A Delsarte–Yudin test of orthogonal simplices with 7 and 9 vertices as a ground state of 1/r on S¹³

N = 16 classical particles lie on the unit sphere in ℝ¹⁴, and r is the chord between two. The energy E sums 1/r over all 120 pairs, and E₀ is its minimum. The candidate is the vertices of regular simplices of 7 and 9 points, centred at 0 in mutually orthogonal subspaces.

Bounds are rounded outwards (lower ones down, upper ones up). Unlike other decimals, differences from a bound (also as percentages) use its printed value.

The simplices contain 21 pairs with inner product −1/6 and 36 pairs with inner product −1/8, and the other 63 pairs are orthogonal.

With t = x·y = 1 − r²/2, a pair has f(t) = 1/(2 − 2t)^(1/2). The zonal polynomials of S¹³ are P₁ = t, P₂ = (14t² − 1)/13, P₃ = (16t³ − 3t)/13, P₄ = (96t⁴ − 32t² + 1)/65, P₅ = (24t⁵ − 12t³ + t)/13, … Decimals are calculated from unrounded values, and then rounded.
t | partners n (mean) | f | P₂ | P₃ | P₄ | P₅
−1/6 | 21/8 | 0.65465367 | −11/234 | 23/702 | 1/351 | −37/4212
−1/8 | 9/2 | 0.66666667 | −25/416 | 11/416 | 67/8320 | −419/53248
0 | 63/8 | 0.70710678 | −1/13 | 0 | 1/65 | 0
So E/N = ½ Σ n f = 5.1434659. The candidate's structure factors S_k = 1 + Σ n P_k are S₁ = 0, S₂ = 1/2496, S₃ = 9023/7488, S₄ = 174451/149760, S₅ = 0.94153, so it's a 1-design. Any configuration's S_k are sums of squares, and for h = Σ c_k P_k,
2E/N = 16c₀ − h(1) + Σ n (f − h) + Σ_(k≥1) c_k S_k.
A bound needs h ≤ f and c₁, c₂, … ≥ 0.

Interpolating f at its own −1/6, −1/6, −1/8, −1/8, 0, 0 gives Newton coefficients 0.65465367, 0.28056586, 0.18590506, 0.13728911, 0.11844004, 0.10560835, and h = 0.72845548 + 0.40025949 P₁ + 0.30191411 P₂ + 0.22146126 P₃ + 0.12190541 P₄ + 0.057204524 P₅. It proves E₀/N ≥ 4.9120, and misses the candidate by (c₂S₂ + c₃S₃ + c₄S₄ + c₅S₅)/2 ≈ 0.231.

In an ideal 2-design, the 15 partners would have Σt = −1, Σt² = 1/7. Radau quadrature puts them at −1 and the root of 49t + 3, with weights 0.09, 14.91. The divided differences of f at −1, −3/49, −3/49 are
order 0: 0.5, 0.68640647, 0.68640647
order 1: 0.19856342, 0.32340305
order 2: 0.13298135
Newton's products expand as
t + 1 = 1 + P₁
(t + 1)(t + 3/49) = 13/98 + (52/49) P₁ + (13/14) P₂
So h = 0.7162038 + 0.33968648 P₁ + 0.12348268 P₂. The slack f − h = (t + 1)(t + 3/49)² f⁽³⁾(ξ)/6 is nonnegative, like every derivative of f. Hence E₀/N ≥ (16c₀ − h(1))/2 ≈ (16 × 0.7162038 − 1.179373)/2, and
5.13994 ≤ E₀/N ≤ 5.14347.

These bounds differ by 0.00353, which is 1.1% of the 0.328 saved over random positions. Of the slack, 32.4% comes from t = −1/6, 22.0% from t = −1/8, 44.9% from t = 0 and 0.7% from S₂. The candidate is not a ground state: numerical descent reaches a verified E/N ≤ 5.1434596, which is below the candidate's E/N by 6.3×10⁻⁶, or 0.18% of the gap. So 5.13994 ≤ E₀/N ≤ 5.1434596.

Lower degrees give 5.1348 (degree 1, contacts at −0.067).